A waveguide of width 3 with one bulge

x | 0 | 2 | 4 | 6 | 10 | 13 | 17 | 20 | 22
ceiling | 3 | 2 | 4 | 3 | 3 | 1 | 3 | 2 | 3
floor | 0 | 0 | 0 | 0 | 0 | 0 | 0 | 0 | 0

Two hard walls run straight between these heights, and level beyond them. Bound the eigenvalues λₙ of −∇² below the continuum.

Bounds are rounded outwards (lower ones down, upper ones up).

The continuum's edge is π²/9 = 1.096623. A cross-section of width w costs at least V = π²/w², so the lowest level of −f″ + Vf is a lower bound. Trial states f(x) times the local transverse ground state instead see W = V + (π²(a² + ab + b²)/3 + (a − b)²/4)/w², where a and b are the floor's and ceiling's slopes. So every level of −f″ + Wf is an upper bound (Born–Huang).

x | w | a, b | Ww²
0 to 2 | 3 to 2 | 0, −1/2 | 13π²/12 + 1/16 = 10.75
2 to 4 | 2 to 4 | 0, 1 | 4π²/3 + 1/4 = 13.41
4 to 6 | 4 to 3 | 0, −1/2 | 13π²/12 + 1/16 = 10.75
6 to 10 | 3 | 0, 0 | π² = 9.870
10 to 13 | 3 to 1 | 0, −2/3 | 31π²/27 + 1/9 = 11.44
13 to 17 | 1 to 3 | 0, 1/2 | 13π²/12 + 1/16 = 10.75
17 to 20 | 3 to 2 | 0, −1/3 | 28π²/27 + 1/36 = 10.26
20 to 22 | 2 to 3 | 0, 1/2 | 13π²/12 + 1/16 = 10.75

At the energy edge − κ², the solution that decays on the left starts with f′/f = κ. By Sturm, a level lies lower exactly if f has a node or ends with f′/f < −κ. In unit steps, integrate with each step's least V at κ = 0.42, and with its largest W at κ = 0. The integration carries unrounded values.

to x | w there | least V | f′/f | largest W | f′/f
1 | 5/2 | 1.097 | 0.420 | 1.721 | 0.520
2 | 2 | 1.579 | 0.716 | 2.689 | 1.180
3 | 3 | 1.097 | 0.526 | 3.352 | 1.484
4 | 4 | 0.617 | 0.119 | 1.490 | 0.791
5 | 7/2 | 0.617 | −0.194 | 0.878 | 0.299
6 | 3 | 0.806 | −0.392 | 1.195 | 0.306
7 | 3 | 1.097 | −0.359 | 1.097 | 0.234
8 | 3 | 1.097 | −0.291 | 1.097 | 0.190
9 | 3 | 1.097 | −0.171 | 1.097 | 0.160
10 | 3 | 1.097 | −0.005 | 1.097 | 0.138
11 | 7/3 | 1.097 | 0.163 | 2.102 | 0.817
12 | 5/3 | 1.813 | 0.763 | 4.119 | 1.700
13 | 1 | 3.553 | 1.578 | 11.443 | 3.213
14 | 3/2 | 4.386 | 1.854 | 10.755 | 3.108
15 | 2 | 2.467 | 1.285 | 4.780 | 1.939
16 | 5/2 | 1.579 | 0.887 | 2.689 | 1.305
17 | 3 | 1.097 | 0.573 | 1.721 | 0.874
18 | 8/3 | 1.097 | 0.480 | 1.443 | 0.664
19 | 7/3 | 1.388 | 0.625 | 1.885 | 0.846
20 | 2 | 1.813 | 0.888 | 2.566 | 1.174
21 | 5/2 | 1.579 | 0.826 | 2.689 | 1.255
22 | 3 | 1.097 | 0.558 | 1.721 | 0.868

The first ends above −0.42 with no node, so no level is below 0.9202. The second fails to show binding. These and finer steps give these levels, where with V only the first is a bound:

step | levels with V | with W
1 | 0.9249 | unbound
1/4 | 1.0149 | unbound
1/32 | 1.0426 | unbound

Neumann cuts at x = 0 and 22 leave level 1 at or above 1.105, so no level lies below the edge. The stepped V also has one spurious level.